Hydrogen at the focus of a hard half spheroid

Let r₁ and r₂ be the distances from z = −0.5 and z = 0.5 on the axis. An electron is kept to r₁ + r₂ < 1.5 and z > 0, with ψ = 0 on the boundary and H = −½∇² − 1/r₂, in atomic units. Enclose E, the lowest level with L_z = 0, in the 3D continuum.

Bounds are rounded outwards (lower ones down, upper ones up), as are the least and greatest ratios before they are added. Gaps come from the printed numbers.

Removing the wall gives E ≥ −1/2. The ball of radius 0.25 about the nucleus fits inside, so a local-energy bound in it gives E ≤ 69.10. The ball of radius 0.75 contains the cavity, so a local-energy bound in it gives E ≥ 5.4033.

With ξ, η = (r₁ ± r₂) and ψ = f(ξ)g(η), 2r₁r₂(H − ε)ψ/ψ = α(ξ) + β(η), where
  αf = (1 − ξ²)f″ − 2ξf′ − (½εξ² + ξ)f,
  βg = (η² − 1)g″ + 2ηg′ + (½εη² − η)g.
For positive f and g that vanish at the wall, min α + min β ≥ 0 proves E ≥ ε, and max α + max β ≤ 0 proves E ≤ ε, since (H − ε)ψ/ψ then has one sign (Barta). Put ξ = 1 + ½t in f and η = 1 − t in g, with derivatives in t from now on. When a quotient's numerator and denominator are expanded in t^j(1 − t)^(n − j), it is a weighted mean of the ratios of their coefficients.

At ε = 18.7:
  αf = −(4t + t²)f″ − (4 + 2t)f′ − (10.35 + 9.85t + 2.3375t²)f, and a finite α needs f″(1) = −(6/5)f′(1),
  f = (1 − t)(41 − t − 13t² + 3t³) = 41 − 42t − 12t² + 16t³ − 3t⁴,
  α = (−256.35 + 50.5t − 11.4375t² + 39.3375t³ + 0.8375t⁴ − 7.0125t⁵)/(41 − t − 13t² + 3t³),
  with ratios −256.35/41 ≈ −6.2524, −1231.25/204 ≈ −6.0355, −2372.9375/393 ≈ −6.0380, −2255.475/368 ≈ −6.1290, −1034.55/168 ≈ −6.1580, −184.125/30 ≈ −6.1375.
  βg = −(2t − t²)g″ − (2 − 2t)g′ + (8.35 − 17.7t + 9.35t²)g, and a finite β needs g″(1) = 0,
  g = (1 − t)(8 + 16t + 2t² − 6t³ − 3t⁴ + 2t⁵) = 8 + 8t − 14t² − 8t³ + 3t⁴ + 5t⁵ − 2t⁶,
  β = (50.8 + 104t − 19.7t² + 44.1t³ − 110.15t⁴ + 97.7t⁵ − 63.45t⁶ + 18.7t⁷)/(8 + 16t + 2t² − 6t³ − 3t⁴ + 2t⁵),
  with ratios 50.8/8 ≈ 6.3500, 459.6/72 ≈ 6.3833, 1671.1/266 ≈ 6.2823, 3283.6/524 ≈ 6.2664, 3727.25/593 ≈ 6.2854, 2461.65/385 ≈ 6.3939, 859/133 ≈ 6.4586, 122/19 ≈ 6.4211.
Since −6.253 + 6.266 > 0, E ≥ 18.7.

At ε = 19.7:
  αf = −(4t + t²)f″ − (4 + 2t)f′ − (10.85 + 10.35t + 2.4625t²)f,
  f = (1 − t)(27 − 9t² + 2t³) = 27 − 27t − 9t² + 11t³ − 2t⁴,
  α = (−184.95 + 26.55t − 4.8375t² + 31.45t³ + 1.4625t⁴ − 4.925t⁵)/(27 − 9t² + 2t³),
  with ratios −184.95/27 ≈ −6.850, −898.2/135 ≈ −6.653, −1748.1375/261 ≈ −6.698, −1673.2625/245 ≈ −6.830, −768.7/112 ≈ −6.863, −135.25/20 ≈ −6.763.
  βg = −(2t − t²)g″ − (2 − 2t)g′ + (8.85 − 18.7t + 9.85t²)g,
  g = (1 − t)(6 + 13t + 2t² − 5t³ − 3t⁴ + 2t⁵) = 6 + 7t − 11t² − 7t³ + 2t⁴ + 5t⁵ − 2t⁶,
  β = (39.1 + 90.85t − 18.3t² + 46.4t³ − 123.35t⁴ + 108.55t⁵ − 66.95t⁶ + 19.7t⁷)/(6 + 13t + 2t² − 5t³ − 3t⁴ + 2t⁵),
  with ratios 39.1/6 ≈ 6.517, 364.55/55 ≈ 6.628, 1347.9/206 ≈ 6.543, 2686.15/410 ≈ 6.552, 3064.75/467 ≈ 6.563, 2017.75/304 ≈ 6.637, 693/105 ≈ 6.600, 96/15 ≈ 6.400.
Since −6.65 + 6.64 < 0, E ≤ 19.7.

Polynomials fitted to flatten α and β do better, and are checked exactly. Numerical solutions guide the fits and each ε. The ranges are taken at ε ≈ E, and gaps are relative to the rise 19.7 above the free level. Degree 2 gave no enclosure.
degree | range of α | range of β | lower | upper | relative gap | seconds
3 | 1.3 | 1.7 | 14.4 | 24.2 | 0.50 | 0.2
4 | 0.099 | 0.61 | 18.2 | 20.3 | 0.11 | 0.1
6 | 4.3e-4 | 0.0091 | 19.183 | 19.209 | 0.0013 | 0.1
8 | 1.1e-6 | 1.7e-4 | 19.19607 | 19.19653 | 2.3e-5 | 0.2
11 | 1.6e-10 | 4.3e-7 | 19.1962974 | 19.1962986 | 6.1e-8 | 0.2
15 | 1.7e-14 | 6.1e-10 | 19.1962979992 | 19.1962980008 | 8.1e-11 | 0.3
α and β approach the separation constants −6.449 and 6.449 (uncertified).

Varying the wall's ξ:
wall's ξ | lower | upper
1.35 | 28.25841 | 28.25842
1.5 | 19.19629 | 19.19630
1.7 | 12.74127 | 12.74128
1.9 | 9.07651 | 9.07652